Second-order perturbation theory made rigorous: a lower bound on the ⁶S° energy of Ru³⁹⁺

In Ru³⁹⁺, N = 5 electrons move around a fixed nucleus of charge Z = 44. In atomic units their nonrelativistic Hamiltonian is H = Σ h_i + Σ 1/r_ij, with h = −½∇² − Z/r and the second sum over the 10 pairs. We bound E, the lowest energy with total spin S = 5/2, orbital angular momentum L = 0 and odd parity, in the continuum and not just in a basis set. H conserves those and the z components of S and L, so we fix them all. States and levels of H always mean those of this sector. Working is shown rounded, but the final bounds have been verified in interval arithmetic from the exact integrals. Bounds on E are rounded outwards, and the windows between them come from the printed numbers. Some other working uses unrounded values, so its last digits may not match, and a number printed as zero may only be small.

Shells and pairs
The levels of h are −Z²/2n², which is −968 for the K shell (1s) and −242 for the L shell (2s and 2p). Call everything orthogonal to them external, or X. There h ≥ −Z²/18 = −107.6. All the spins are parallel, so the K shell holds at most one electron. The lowest occupation of the shells is KL⁴, with a one-electron energy of −Z² = −1936. Its only ⁶S° term comes from the configuration 1s 2s 2p³. Call it Φ. Here are the hydrogenic pair states ψ, with the mean number of pairs that Φ has in each. The last column is the squared norm of the part of ψ/r₁₂ in which both electrons are external.
pair | number | ⟨r₁₂⟩ | ⟨1/r₁₂⟩ | both external
1s2s ³S | 1 | 0.1423 | 8.269 | 1.91
1s2p ³P° | 3 | 0.1223 | 9.932 | 8.48
2s2p ³P° | 3 | 0.2024 | 5.844 | 3.08
2p² ³P | 3 | 0.1641 | 7.219 | 6.98

The upper bound
Summed over the pairs, the repulsion is 8.269 + 3·9.932 + 3·5.844 + 3·7.219 = 77.3, so the hydrogenic state has the energy −1858.7. With Z − q in place of Z in its orbitals, it has −(Z² − q²) + 1.756(Z − q). That is least at q = 0.878, and gives E ≤ −1859.5. Hydrogenic orbitals with the separate charges 43.9 for 1s, 43.1 for 2s and 42.3 for 2p, made orthogonal in order of n, give E ≤ −1860.0.

Floors under the other states
Bazley's inequality says that 1/r₁₂ ≥ Π(Π r₁₂ Π)⁻¹Π for any projector Π on pair states. For each pair we may choose Π according to where the other electrons are, since that commutes with everything that acts on the pair. Take Π to project on the KL or LL pair states, whichever makes the number of K electrons 1, and Π = 0 if neither does. The resulting Hamiltonian conserves the occupation of the shells. With one K electron, each pair within the K and L shells keeps a repulsion of 1/⟨r₁₂⟩. All other pairs keep nothing.

In KL³X, the K and L electrons must have spin 2. Of such terms, 1s 2s 2p² ⁵P keeps the least repulsion, 7.027 + 2·8.176 + 2·4.940 + 6.095 = 39.4. In the same way, each other occupation that occurs in the sector has a floor under its energy.
occupation | one-electron energy ≥ | lowest term | repulsion kept | floor
KL³X | −1801.6 | 1s 2s 2p² ⁵P | 39.4 | −1762.2
KL²X² | −1667.1 | 1s 2s 2p ⁴P° | 20.1 | −1647.0
L⁴X | −1075.6 | – | 0 | −1075.6
L³X² | −941.1 | – | 0 | −941.1
Of the remaining occupations that symmetry doesn't rule out, KLX³ has the lowest floor, −1525.6.
Φ itself keeps a repulsion of 64.7, for an energy of −1871.3. So far, then, E ≥ −1871.4.

Treating Φ exactly
We needn't give up any repulsion in Φ. Let μ = ⟨Φ|H|Φ⟩ = −1858.7, and let R = (H − μ)Φ be the residual. Divide the states orthogonal to Φ into parts, such that H is at least the operator that equals μ + g_c on part c, and let w_c be the squared norm of R in that part. For a state aΦ + Σ χ_c, completing the square in each χ_c gives
⟨H − μ + x⟩ ≥ x|a|² + Σ [2 Re(a⟨χ_c|R⟩) + (x + g_c)|χ_c|²] ≥ [x − Σ w_c/(x + g_c)]|a|².
So E ≥ μ − x whenever every x + g_c is positive and x ≥ Σ w_c/(x + g_c). This is the Feshbach–Schur, or Löwdin, bound. Each gap g_c is a floor less μ.

Since Φ is an eigenstate of Σ h_i, R is just the part of (Σ 1/r_ij)Φ that is orthogonal to Φ. Its weight in L³X² is 1.91 + 3·8.48 = 27.4. Its weight in KL³X can be estimated from the spherical mean Y(r) of the potential that an outer electron feels from the others. The external part of Y times its orbital has a squared norm of ⟨Y²⟩ less the part within K and L, which is 1066 − 964.0 = 102 for 2s and 1236 − 1142 = 93.9 for 2p. That adds up to 384 over the outer electrons, and with exchange and the other moves it is 276. Its whole squared norm is the variance σ² = 338, and the lowest gap is g = 96.5. Temple's inequality would give x = σ²/g = 3.50. Our inequality with a single part needs x(x + 96.5) = 338, or x = 3.38. But not all of R lies at the lowest floor. With one part for each occupation, x = 2.9:
part | weight w | gap g | w/(x + g)
KL³X | 276 | 96.5 | 2.8
KL²X² | 30.2 | 211.8 | 0.1
L⁴X | 4.46 | 783.2 | 0.0
L³X² | 27.4 | 917.6 | 0.0

Step 1
We can divide a part further by the hydrogenic shell n of its external electrons, counting the continuum as n = ∞. Beyond shell n, each has h ≥ −Z²/2(n + 1)². At each step we try separating the next shell wherever we can, as far as n = 4 for one external electron and n = 3 for two.

Fixing the angular momentum l of a lone external electron fixes the parity of the others and limits their L, which can rule out their lowest term. In each part of KL³X that isn't yet divided by l, we try separating l = 0, the only l with any weight that would raise the floor.

The Hamiltonian H′ behind the floors discards D = H − H′ ≥ 0, whose mean in Φ is Δ = 77.3 − 64.7 = 12.6. With P = |Φ⟩⟨Φ|, our bound amounts to dropping (1 − P)D(1 − P). If we drop (1 − τP)D(1 − τP) instead, R is multiplied by τ, and Φ loses (1 − τ)²Δ. Writing s = Σ w_c/(x + g_c), the condition becomes x ≥ (1 − τ)²Δ + τ²s, which at the best τ is x ≥ sΔ/(s + Δ).

Of the five divisions that we try, we list the best two.
try | x falls by
separate n = 3 in KL³X | 0.6
separate n = 3 in KL²X² | 0.0
use the discarded repulsion | 0.5
So we separate n = 3 in KL³X. Then x = 2.4, with:
part | weight w | gap g | w/(x + g)
KL³X with n = 3 for X | 102 | 96.5 | 1.0
KL³X with n ≥ 4 for X | 174 | 143.6 | 1.2

Step 2
The floors don't need any repulsion in Φ. So where Π would put a pair's electron back in the L shell to make KL⁴, we can instead project on pairs with that electron in shell n = 3. The largest eigenvalue of r₁₂ is under 13.62/Z with a K partner and 16.81/Z with an L partner, so that shell's floor in KL³X rises by 44(1/13.62 + 3/16.81) = 11.1. But Φ then keeps no repulsion, so Δ grows to 77.3.

Of the six divisions that we try, we list the best one.
try | x falls by
separate n = 4 in KL³X | 0.1
let the n = 3 electron of KL³X feel the repulsion | 0.1
use the discarded repulsion | 0.4
So we use the discarded repulsion. Then x = 2.0, with s = 2.4.

Step 3
Of the six divisions that we try, we list the best three.
try | x falls by
separate l = 0 in KL³X with n = 3 for X | 0.0
separate n = 4 in KL³X | 0.1
separate n = 3 in KL²X² | 0.0
let the n = 3 electron of KL³X feel the repulsion | −0.2
We keep a try only if it lowers x by at least 0.2, before rounding. Here none does, so we stop.

The proof
Take x = 2.1. The lowest gap of any state is 96.5, so every x + g_c is positive, and Σ w_c/(x + g_c) = 102.19/98.648 + 173.78/145.70 + 30.199/213.88 + 4.4602/785.29 + 27.363/919.74 = 2.41. With Δ = 12.59, that makes sΔ/(s + Δ) = 2.02 ≤ x. So E ≥ μ − 2.1, with μ ≥ −1858.8.

Result
−1860.9 ≤ E ≤ −1860.0. The window of 0.9 is 1.2% of the hydrogenic state's repulsion, where Bazley's inequality alone left 11.4.